Gap of a valence-bond solid of spin 2

An infinite chain repeats the sites A, B, of spins 2, 2. H = Σhᵢ has P(3) + 3P(4) on AB and 3P(3) + P(4) on BA, where P(J) projects two neighbours on total spin J. Bound the bulk gap Δ.

All bounds are rounded outwards (lower ones down, upper ones up). The percentage width comes from the printed bounds, as does the percentage after “at least”, which is rounded down.

The ground state Ω has n = 2, 2 spin-½ singlets on AB, BA, which caps J at 2, 2, and is unique by the AKLT argument. With x = Sᵢ·Sᵢ₊₁:
AB: J = 0, 1, 2, 3, 4 has x = −6, −5, −3, 0, 4, so h = −(x + 6)(x + 5)(x + 3)(x − 7)/630
BA: J = 0, 1, 2, 3, 4 has x = −6, −5, −3, 0, 4, so h = −(x + 6)(x + 5)(x + 3)(5x − 21)/630

Upper bounds. The single mode ΣuᵢSᵢᶻΩ is orthogonal to Ω. Sᵢᶻ raises a bond's total spin J by at most 1, so the bond costs K|uᵢ − uᵢ₊₁|², with K the product of the top J's probability, the mean squared matrix element and the first penalty. Correlations are ⟨SᵢᶻSⱼᶻ⟩ = (Sᵢ+1)(Sⱼ+1)/3 times −n/(n+2) for each bond between.
bond | J: probability | squared element | K | −n/(n+2)
AB | 0: 1/5, 1: 9/20, 2: 7/20 | 2 → 3: 4/5 | 7/25 | −1/2
BA | 0: 1/5, 1: 9/20, 2: 7/20 | 2 → 3: 4/5 | 21/25 | −1/2
For uᵢ = (−1)ⁱ a cell has energy 112/25 and squared norm 16, so Δ ≤ 7/25. Optimizing a plane wave that alters Ω's matrix-product tensors on 1, 2, 3 sites (12, 56, 244 parameters, 0.2 s) gives Δ ≤ 0.204, 0.164, 0.159 at a phase per cell of 0. On 2 sites, waves with Sᶻ = 0, 1, 2 give 0.164, 0.164, 0.435.

On three sites the penalized spins of the two bonds overlap by 6j symbols. The lowest sectors of h₁ + h₂ with several states in which both bonds can be penalized:
sites | total spin | bond spins | overlaps | least nonzero level
ABA | 1 | 3 × 3 | [[1/5]] | 25E² − 100E + 72 = 0, E = (10 − 2√7)/5
ABA | 2 | 3,4 × 3,4 | [[1/2,3√7/70], [3√7/70,1/70]] | 30625E⁴ − 245000E³ + 646825E² − 633600E + 199584 = 0, E = 0.6391
ABA | 3 | 3,4 × 3,4 | [[7/10,√21/14], [√21/14,1/14]] | 1225E⁴ − 9800E³ + 23818E² − 18972E + 3240 = 0, E = 0.2322
ABA | 4 | 3,4 × 3,4 | [[1/2,√77/14], [√77/14,3/14]] | 49E³ − 392E² + 842E − 540 = 0, E = 1.303
ABA | 5 | 3,4 × 3,4 | [[−1/2,√3/2], [√3/2,1/2]] | E² − 8E + 13 = 0, E = 4 − √3
BAB has the same least levels as ABA.
Over all sectors, listed or not, the nonzero levels are at least 0.2321 on ABA and BAB. As H² ≥ Σ(hᵢ + hᵢ₊₁)² − Σhᵢ², and h² is at most its largest weight times h, H² ≥ γH holds with γ, set by AB, equal to 0.2321 + 0.2321 − 3, which is not positive.

Lower bounds. Let εₘ be the least nonzero level of m consecutive terms with open ends. Terms more than 1 apart commute, so their products are ≥ 0, and ‖h‖ ≤ 3. Squaring the block and adding its translates, as Knabe did, then gives Δ ≥ (mεₘ − 3)/(m − 1), which no length below makes positive. More flexibly, a semidefinite program makes Σᵢⱼhᵢhⱼ/(m − |i − j|) − γΣhᵢ/m + Y⊗1 − 1⊗Y ≥ 0 on the block, where Y acts on the excited states of m − 1 terms, within each total spin. Over all translates Y cancels and only distant products are missing, so H² ≥ γH and Δ ≥ γ.
m | largest matrix | εₘ ≥ | its total spin and sites | unknowns in Y | γ | seconds
2 | 5 | 0.2321 | 3, ABA | 4 | fails (≈ −1.1) | 0.04
3 | 17 | 0.2081 | 2, BABA | 66 | fails (≈ −0.036) | 0.1
4 | 70 | 0.1974 | 3, ABABA | 1104 | 0.140 | 2
5 | 295 | 0.1920 | 2, BABABA | – | not run | 0.5

What mattered at m = 4. Each version of that inequality is limited by a worst block state (uncertified), whose products at distance 0, 1, … add up to about the best γ, in units of its energy. With Y = 0 it has 17, 33, 33, 17% of its energy on successive terms (averaged over degenerate states), whereas Y forces equal shares, on average over where the block starts.
version | % of its energy in the leading parts of h | products by distance | γ
Y = 0 | AB(3): 67, BA(3): 25, BA(4): 5, AB(4): 3 | 1.564, −1.939, 0.226, 0.005 | none
no products beyond distance 1 | AB(3): 61, BA(3): 27, BA(4): 7, AB(4): 5 | 1.653, −1.975 | none
full | AB(3): 72, BA(3): 22, BA(4): 4, AB(4): 2 | 1.484, −1.562, 0.210, 0.009 | 0.140

So 0.140 ≤ Δ ≤ 0.159, a width of 12% of the upper bound. The bound from the best explicit u above is too high by at least 76%.